Lower bounds from spin-reflection positivity for a C₁₂H₁₂ non-Kekulé diradical with one square in the Pariser–Parr–Pople model

The molecule is C₁₂H₁₂, with the SMILES [CH2]C([CH2])=CC1=CC(=C)C1=CC=C. Its 12 carbons, numbered in that order, have one π orbital each, and the 12 bonds are 1–2–3, 4–5–6–7–8, 9–10–11–12, 2–4, 5–9 and 7–9. The Hamiltonian is H = −t Σ hᵢⱼ + U Σ nᵢ↑nᵢ↓ + Σ Vᵢⱼ(nᵢ − 1)(nⱼ − 1), where hᵢⱼ = Σσ (c†ᵢσ cⱼσ + h.c.) hops along a bond. Here t = 2.4 eV and U = 11.13 eV. The geometry is idealized as flat, with bonds of 1.4 Å, regular rings, radial bonds from the rings and 120° angles in the chains; 1–2–4–5, 2–4–5–9, 5–9–10–11 and 9–10–11–12 are trans. The last sum has each pair of atoms once. At r Å apart, Vᵢⱼ is the Mataga–Nishimoto form U/(1 + Ur/14.4) rounded to 0.01 eV, which at the shortest distances gives 5.35 eV at 1.40 Å, 4.40 eV at 1.98 Å and 3.87 eV at 2.425 Å.

E(M) is the lowest energy of this finite lattice model with 12 π electrons and Sᶻ = M, that is, with total spin at least M. We certify these energies and the spin gap.

Bounds are rounded outwards (lower ones down, upper ones up), unless marked ≈. Differences and percentages come from the printed numbers.

Atoms 1, 3, 4, 6, 8, 9 and 11 form one sublattice, against five in the other, and we start from half the difference, M = 1. Exchange particles and holes for the down spins, with a sign on one sublattice. A state becomes a 792×792 matrix W, indexed by the occupations a of seven up electrons and b of seven down holes. H acts as L(W) = TW + WT + D∘W, where T is the spinless hopping, ∘ multiplies entries, and D(a, b) = ½Σᵢⱼ Vᵢⱼ(aᵢ − bᵢ)(aⱼ − bⱼ) with Vᵢᵢ = 11.13 eV. Moving one electron from atom 1 to 2 costs D = 11.13 − 5.35 = 5.78 eV. The matrix V has no eigenvalue below 4.49 eV, so the cross term −a·Vb is minus a Gram matrix.

Replacing a Hermitian W by |W| can't raise that term and changes no other, so some lowest state has W₀ ⪰ 0 (Lieb). If W ≻ 0 and L(W) ⪰ eW, then E(1) tr(W₀W) = tr(W₀L(W)) ≥ e tr(W₀W). This matrix form of Barta's bound needs only 792×792 factorizations for 627,264 amplitudes. The Hückel levels are ±5.757, ±4.247, ±3.485, ±2.100, ±1.177 and 0 (twice) eV. W = 1 has L(W) = 2T, so the lowest seven give e ≈ 2×(−16.766) = −33.532 eV. The best determinant found gives −18.33233 eV and a converged Lanczos vector −20.29925 eV. Errors below are measured from the latter, as shares of the correlation energy between the two, 1.96692 eV.

The matrix exp(−βT) is a projected spin-density-wave state, and multiplying its entries by exp(−gD), a Jastrow factor, keeps it positive (β and g are in 1/eV). With tr W² = 1 and δ = 10⁻⁷ added to the diagonal, the largest e and the Rayleigh quotient bracket E(1) (a dash is below −100):

β | g = 0 | g = 0.02 | g = 0.05 | g = 0.07 | g = 0.1
0.15 | [−24.4, −14.9] | [−25.0, −14.0] | [−25.9, −12.6] | [−26.5, −11.6] | [−27.4, −10.2]
0.3 | [−78, −18.3] | [−29.9, −18.2] | [−22.5, −17.7] | [−23.1, −17.1] | [−24.1, −15.8]
0.4 | [–, −18.4] | [−62, −18.8] | [−22.2, −18.9] | [−22.0, −18.5] | [−23.0, −17.6]
0.7 | [–, −17.5] | [–, −18.5] | [−39, −19.50] | [−26.0, −19.71] | [−23.0, −19.44]
1.5 | [–, −16.5] | [–, −17.7] | [−68, −19.1] | [−50, −19.65] | [−39, −19.79]
3 | [–, −16.2] | [–, −17.5] | [–, −18.9] | [–, −19.52] | [–, −19.73]

The best lower bound here, at β = 0.4 and g = 0.07, errs by 86%, and the best upper bound, at β = 1.5 and g = 0.1, by 26%. The latter state's own lower bound is worse than that of W = 1. Lanczos vectors grown from W = 1 needn't be positive, so δ is tuned for their lower bounds.

steps | least eigenvalue of W | δ | E(1) ≥ | error | E(1) ≤ | error
4 | −0.03 | 0.1 | −26.36 | 308% | −16.681 | 184%
8 | −0.009 | 0.1 | −23.19 | 147% | −19.548 | 38%
12 | −0.02 | 0.3 | −27.55 | 369% | −20.101 | 10%
16 | −0.007 | 0.1 | −28.60 | 422% | −20.265 | 1.7%
24 | −0.001 | 0.01 | −25.54 | 266% | −20.29873 | 0.026%
32 | −3×10⁻⁵ | 3×10⁻⁴ | −22.24 | 99% | −20.29924 | 0.00051%

After 114 Lanczos steps, W's eigenvalues begin 0.832, 0.280, 0.216, 0.183 and 0.166, and six of the 792 are below 10⁻⁷. With δ = 10⁻¹⁰ it proves −20.29926 ≤ E(1) ≤ −20.29925 eV, in 12 s. Other sectors go the same way.

M | size of W | free electrons | E(M) ≥ | E(M) ≤ | E(M) − E(M − 1)
0 | 924 | −33.532 | −20.2993 | −20.2992 | –
1 | 792 | −33.532 | −20.2993 | −20.2992 | [−0.0001, 0.0001]
2 | 495 | −31.178 | −19.0116 | −19.0115 | [1.2876, 1.2878]
3 | 220 | −26.978 | −16.3885 | −16.3884 | [2.6230, 2.6232]
4 | 66 | −20.008 | −12.2524 | −12.2523 | [4.1360, 4.1362]
5 | 12 | −11.514 | −7.0381 | −7.0380 | [5.2142, 5.2144]
6 | 1 | 0.000 | 0.0000 | 0.0000 | [7.0380, 7.0381]

So E(1) belongs to a triplet, no state lies more than 0.0001 eV below it, and the lowest state of higher spin is 1.2876 to 1.2878 eV above it, against 2.354 eV for free electrons.